Two proposed lower bounds for one electron and charges 3 and 3/2 at R = 0.2

In atomic units and in the continuum, h = −∇²/2 − 3/r₁ − 3/(2r₂), with the centres fixed 0.2 apart. E is its lowest level.
Test these claims.
(a) Each centre binds the electron by at most its own 1s energy, so E ≥ −9/2 − 9/8.
(b) The 1s orbital of the first centre is that atom's exact ground state, so perturbing it to first order gives E ≥ −9/2 − (3/2)·(1 − 1.6·e^(−1.2))/0.2.

Final and intermediate bounds are rounded outwards (lower ones down, upper ones up) unless marked otherwise, with their coefficients and those of P rounded in the safe direction. The gap comes from the printed bounds.

1. A bound that holds. Put ξ = (r₁ + r₂)/0.2, η = (r₂ − r₁)/0.2, x = (1 − η)/2 and ψ = (ξ + c)^σ·e^(βη − pξ)P(x), with σ = 0.9/(2p) − 1. Then hψ/ψ + 2p²/0.2² = (GP/P − f)/(2r₁r₂), where y = 1/(ξ + c),
f = σ[2pc + σ + 1 − 2(p(c² − 1) + cσ)y + (σ − 1)(c² − 1)y²] and GP = x(1 − x)(4(p² − β²)P + 4βP′ − P″) + (1 − 2x)((2β − 0.3)P − P′).
By Barta's inequality, P > 0 and GP ≥ P·max f prove that h is at least −2p²/R², with R the distance between the centres. P comes from the power series, and a polynomial is nonnegative on [0, 1] if its coefficients' running sums are.
At p = 0.428, σ = 0.9/0.856 − 1 ≈ 0.051402, and c = 0.96 gives f ≤ 0.0963 − 0.0016y + 0.0039y² ≤ 0.0965 for 0 < y ≤ 1/1.96.
With β = 0.125, P = 1 − 0.147x + 0.106x² has GP − 0.0965P = 0.0005 + 0.0002715x + 0.016510308x² + 0.074169708x³ − 0.071045016x⁴, with running sums 0.0005, 0.0007715, 0.017281808, 0.091451516, 0.0204065.
So E ≥ −2·0.428²/0.2² ≥ −9.160.

2. A trial state. Take e^(−0.41ξ)Y with Y = 1 + 0.16η + 0.04η². The volume element is (ξ² − η²)dξ dη. So for charges Z₁ and Z₂ and a decay rate w in ξ, ⟨h⟩ = 2⟨w²(ξ² − 1) + (1 − η²)Y′²/Y² − R(Z₁ + Z₂)ξ − R(Z₁ − Z₂)η⟩/(R²⟨ξ² − η²⟩), with separate averages over ξ and η. The weight e^(−0.82ξ) on ξ > 1 gives ⟨ξ⟩ = 91/41 and ⟨ξ²⟩ = 10781/1681. Also
Y² = 1 + 0.32η + 0.1056η² + 0.0128η³ + 0.0016η⁴ and (1 − η²)Y′² = 0.0256 + 0.0256η − 0.0192η² − 0.0256η³ − 0.0064η⁴.
The weight Y² has mean 1.03552 on |η| < 1, and gives ⟨η⟩ = 256/2427, ⟨η²⟩ = 5819/16989 and ⟨(1 − η²)Y′²/Y²⟩ = 14/809. So
⟨h⟩ ≈ 2(0.41²·5.4134 + 0.017305 − 0.9·2.2195 − 0.3·0.10548)/(0.2²(6.4134 − 0.34252)), and ⟨h⟩ ≤ −9.075.

3. The claims.
(a) comes to −5.625, and is false: the trial state lies at least 3.45 below it. Each 1s energy uses the whole kinetic energy, and h has it only once.
(b) comes to −8.386 (rounded down), and is false: the trial state lies at least 0.689 below it. E is concave in the second charge, so its tangent is an upper bound.

Result: −9.160 ≤ E ≤ −9.075. The gap is 0.94% of the trial state's total binding, 9.075.